Weighted cluster bounds for the extended Hubbard model of poly(2,6-pyridinylene)

An infinite chain of C5H3N units is modelled by one π orbital on each of the sites A, C, D, E, F (carbon); B (imine nitrogen). Each cell's bonds, with the far end's cell offset in brackets, are of four types:
  α: A–B, B–C, with t = 2.4
  β: A–F, C–D, with t = 2.4
  γ: D–E, E–F, with t = 2.4
  δ: C–A(1), with t = 2.2
Coordination numbers are 3 for A and C, and 2 for B, D, E and F.

  H = Σ_bonds [−t T_ij + V q_i q_j] + Σ_sites [(U/2) q_i² + ε q_i],

with T_ij = Σ_σ (c†_iσ c_jσ + h.c.) and q_i = n_i − 1. Here V = 2 and U = 8; ε = 0 on A, C, D, E and F; ε = −1.2 on B. Energies are in eV. There are n = 5/6 electrons per site, or 5 per cell (the neutral chain has 6 per cell, so it is doped), and e is the ground-state energy per site. How well do clusters of 2 to 8 sites bound e from below?

Bounds are rounded outwards (lower ones down, upper ones up), and levels are rounded down unless marked “about”; a tiny safety margin can shift even round values. Unless stated otherwise, gaps and percentages come from the printed numbers.

Single bonds. Sharing each site's terms equally among its bonds writes H − μ Σ q_i, with μ = −7, as a sum of two-site operators h.
  α, 2 per cell (1 = A, 2 = B): h = −2.4 T_12 + 2 q_1 q_2 + (4/3) q_1² + 2 q_2² + (7/3) q_1 + 2.9 q_2. With N = 0 to 4 electrons the lowest levels are 0.1, −0.95 − 0.05√2305 ≥ −3.3506, −4.2045, 1.8053 and 317/30.
  β, 2 per cell (1 = A, 2 = F): h = −2.4 T_12 + 2 q_1 q_2 + (4/3) q_1² + 2 q_2² + (7/3) q_1 + 3.5 q_2. The levels are −0.5, −1.25 − 0.05√2329 ≥ −3.6630, −4.2854, 2.0142 and 67/6.
  γ, 2 per cell (1 = D, 2 = E): h = −2.4 T_12 + 2 q_1 q_2 + 2(q_1² + q_2²) + 3.5(q_1 + q_2). The levels are −1, −3.9, 1 − 0.2√601 ≥ −3.9031, 3.1 and 13.
  δ, 1 per cell (1 = C, 2 = A): h = −2.2 T_12 + 2 q_1 q_2 + (4/3)(q_1² + q_2²) + (7/3)(q_1 + q_2). The levels are 0, −3.2, −4.0793, 22/15 and 28/3.
A cell has ⟨Σ q_i⟩ = −1, so e ≥ [2 × (−4.2045) + 2 × (−4.2854) + 2 × (−3.9031) − 4.0793 + 7]/6 ≥ −3.6443.

Upper bounds come from trial states. Uncorrelated sites, filled at random so as to minimize just the on-site terms, have energy 11/15. A Hartree–Fock state (local spins up to 0.27, a net spin of 0.08 per site) gives e ≤ −1.3306. Matrix-product states of bond dimension 16, 40 and 100 give e ≤ −1.4811, −1.5326 and −1.5450. A gap is the distance from a lower bound to −1.5450, relative to the energy 11/15 + 1.5450 ≈ 2.2783 gained over the uncorrelated sites.

Anderson's clusters. Averaging a ground state over the lattice's symmetries keeps its energy and gives equivalent terms equal means. The equivalent sites are A ~ C and D ~ F. So if a cluster operator h has the same total coefficient, for each type of term, as one cell of H − μ Σ q_i, then 6e + μ = ⟨h⟩, which is at least the lowest level λ of h over all sectors of particle number and Sᶻ. Each bound has its own best μ, and a cluster's means refer to a mixture of the lowest states of h with the right density. Several clusters (I, II, …) may share h, and then their λ add. In equal sharing, each of them counts once for every symmetric copy that it has per cell. The table gives the lower bound on e when each total is shared equally, and when the shares are optimized. Sites are named by position, so B1 is site B of cell 1.
row | sites | shape | bonds | largest sector | equal weights | optimized | gap | seconds
(a) | A0 B0 F0; D0 E0 F0; C0 D0 A1 | path; path; path | 1α 1β; 2γ; 1β 1δ | 9 | −2.7522 | −2.5999 | 46% | 0.1
(b) | A0 E0 F0; B0 C0 A1; D0 E0 F0 | path; path; path | 1β 1γ; 1α 1δ; 2γ | 9 | −2.9224 | −2.5959 | 46% | 0.2
(c) | B0 C0 D0 A1; A0 D0 E0 F0; A0 B0 C0 D0 | star; path; path | 1α 1β 1δ; 1β 2γ; 2α 1β | 36 | −2.3097 | −1.9903 | 20% | 0.5
(d) | B0 C0 D0 E0 A1; A0 B0 D0 E0 F0; A0 B0 C0 D0 E0 | tree; path; path | 1α 1β 1γ 1δ; 1α 1β 2γ; 2α 1β 1γ | 100 | −2.3159 | −1.9411 | 17% | 1
(e) | B0 C0 D0 E0 A1; A0 C0 D0 E0 F0; A0 B0 C0 D0 A1 | tree; path; tree | 1α 1β 1γ 1δ; 2β 2γ; 2α 1β 1δ | 100 | −2.3282 | −1.9128 | 16% | 1
(f) | B0 C0 D0 E0 F0 A1; A0 B0 C0 D0 E0 F0 | tree; 6-ring | 1α 1β 2γ 1δ; 2α 2β 2γ | 400 | −2.0141 | −1.7933 | 11% | 1
(g) | A0 B0 C0 D0 E0 F0 A1 | 6-ring, one dangling site | 2α 2β 2γ 1δ | 1225 | −1.9027 | −1.7278 | 8.0% | 2
(h) | C0 A1 B1 C1 D1 E1 F1 A2 | 6-ring, two dangling sites | 2α 2β 2γ 2δ | 4900 | −1.8374 | −1.6769 | 5.8% | 7
With equal weights (d) and (e) each lose to some smaller cluster. Optimized, (f) with 6 sites beats every equal-weight row.

Number the sites as listed, from 1. Row (a) has bonds α 12, β 13 in I, γ 12 23 in II and β 12, δ 13 in III. Its optimized weights, at μ = −2.68, round to
  h on I = −4.8 T_12 − 3.25 T_13 + 4.29 q_1² + 4 q_2² + 2.21 q_3² + 4 q_1 q_2 + 2.62 q_1 q_3 + 1.48 q_2 + 3.36 q_1 + 1.72 q_3.
  h on II = −4.8(T_12 + T_23)/2 + 4.97(q_1² + q_3²)/2 + 4 q_2² + 4(q_1 q_2 + q_2 q_3)/2 + 2.96(q_1 + q_3)/2 + 2.68 q_2.
  h on III = −1.55 T_12 − 2.2 T_13 + 2.7 q_1² + 1.01 q_3² + 0.82 q_2² + 1.38 q_1 q_2 + 2 q_1 q_3 + 1.57 q_1 + 0.43 q_3 + 0.68 q_2.
With 0, 1, 2, … electrons the lowest levels are about 10.56, −1.96, −9.299, −9.300, −6.34, 5.75, 23.68 on I; 7.33, −0.42, −4.529, −4.525, −1.63, 6.15, 18.61 on II; 5.23, −1.08, −4.450, −4.454, −3.58, 1.66, 10.59 on III. The proved minima give e ≥ [−9.3001 − 4.5288 − 4.4536 + 2.68]/6 ≥ −2.6005. A separate certificate, not shown, has less rounded coefficients, and its own minima over all particle numbers give −2.5999.

Row (b) has bonds β 13, γ 23 in I, α 12, δ 23 in II and γ 12 23 in III. Its optimized weights, at μ = −3.21, round to
  h on I = −4.8 T_13 − 4.8 T_23 + 2.73 q_1² + 8 q_3² + 4 q_2² + 4 q_1 q_3 + 4 q_2 q_3 + 1.25 q_1 + 6.42 q_3 + 3.21 q_2.
  h on II = −4.8 T_12 − 2.2 T_23 + 5.34 q_2² − 0.07 q_3² + 4 q_1² + 4 q_1 q_2 + 2 q_2 q_3 + 2.01 q_1 + 5.02 q_2 + 0.15 q_3.
  h on III = 0, so it is unused.
The levels are about 11.85, −2.65, −10.209, −10.211, −6.63, 8.24, 33.61 on I; 8.09, −3.14, −8.577, −8.575, −8.50, 3.29, 22.45 on II; 0.000, 0.000, 0.000, 0.000, 0.000, 0.000, 0.000 on III. The proved minima give e ≥ [−10.2110 − 8.5766 − 0.0001 + 3.21]/6 ≥ −2.5963. A separate certificate with less rounded coefficients gives −2.5959.

Row (g) has bonds α 12 23, β 16 34, γ 45 56, δ 37. In its certificate, at μ = −3.98, h is the sum over rows of the coefficient times the average of the operators.
operators | equal share | mean at equal shares (uncertified) | optimized coefficient, rounded
T_ij on α bonds, total −4.8:
  T_12 | 1/2 | 1.40 | −1
  T_23 | 1/2 | 0.86 | −3.8
T_ij on β bonds, total −4.8:
  T_16 | 1/2 | 1.11 | −1.44
  T_34 | 1/2 | 0.89 | −3.36
T_ij on γ bonds, total −4.8:
  T_45 | 1/2 | 1.27 | −2.44
  T_56 | 1/2 | 1.14 | −2.36
q_i² on A and C, total 8:
  q_1² | 1/3 | 0.40 | 1.15
  q_3² | 1/3 | 0.45 | 6.28
  q_7² | 1/3 | 0.49 | 0.57
q_i² on D and F, total 8:
  q_4² | 1/2 | 0.41 | 4.81
  q_6² | 1/2 | 0.42 | 3.19
q_i q_j on α bonds, total 4:
  q_1 q_2 | 1/2 | −0.21 | 2.18
  q_2 q_3 | 1/2 | −0.13 | 1.82
q_i q_j on β bonds, total 4:
  q_1 q_6 | 1/2 | −0.17 | 0.64
  q_3 q_4 | 1/2 | −0.14 | 3.36
q_i q_j on γ bonds, total 4:
  q_4 q_5 | 1/2 | −0.15 | 2.53
  q_5 q_6 | 1/2 | −0.13 | 1.47
q_i on A and C, total 7.96:
  q_1 | 1/3 | 0.03 | 1.94
  q_3 | 1/3 | 0.06 | 5.58
  q_7 | 1/3 | −0.41 | 0.44
q_i on D and F, total 7.96:
  q_4 | 1/2 | −0.26 | 4.88
  q_6 | 1/2 | −0.27 | 3.08
The terms that leave no choice add −2.2 T_37 + 4 q_2² + 4 q_5² + 2 q_3 q_7 + 2.78 q_2 + 3.98 q_5.
The levels are about 15.32, 2.96, −5.24, −10.34, −13.26, −14.346, −14.347, −13.63, −12.13, −7.29, −0.31, 9.45, 21.63, 38.31, 60.68. The proved minimum gives e ≥ [−14.3468 + 3.98]/6 = −1.7278. Equal weights let ⟨T_12⟩ exceed ⟨T_23⟩ by 0.54, and the optimum brings both to about 1.16.

Reweighting (g) gains 0.1749, or 49% of its gap at equal weights. By the unrounded bounds of separate runs, reweighting only T_ij gives 38% of that gain, only q_i gives 33%, only q_i q_j gives 7% and only q_i² gives 3%. Reweighting all but T_ij gives 68%, all but q_i gives 50%, all but q_i q_j gives 97% and all but q_i² gives 76%.

The gap 0.1828 of (g) splits among the terms of H by the difference of their uncertified means:
term | coefficient per site | mean in the bound | in the best trial state | part of the gap
T_ij on α bonds | −0.8 | 1.158 | 1.109 | 0.039
T_ij on β bonds | −0.8 | 0.834 | 0.798 | 0.029
T_ij on δ bonds | −11/30 | 1.174 | 0.869 | 0.112
q_i² on A and C | 4/3 | 0.409 | 0.394 | −0.020
q_i² on B | 2/3 | 0.333 | 0.328 | −0.003
q_i q_j on α bonds | 2/3 | −0.139 | −0.130 | 0.006
q_i q_j on β bonds | 2/3 | −0.065 | −0.058 | 0.005
q_i q_j on δ bonds | 1/3 | −0.136 | −0.071 | 0.022
Five smaller terms, not listed, make up −0.007.

Result: −1.6769 ≤ e ≤ −1.5450 eV, a gap of 5.8%. The lower bound comes from row (h), by a separate certificate that is not shown. The best mean-field energy found, −1.3306, is too high by 0.2144 to 0.3463.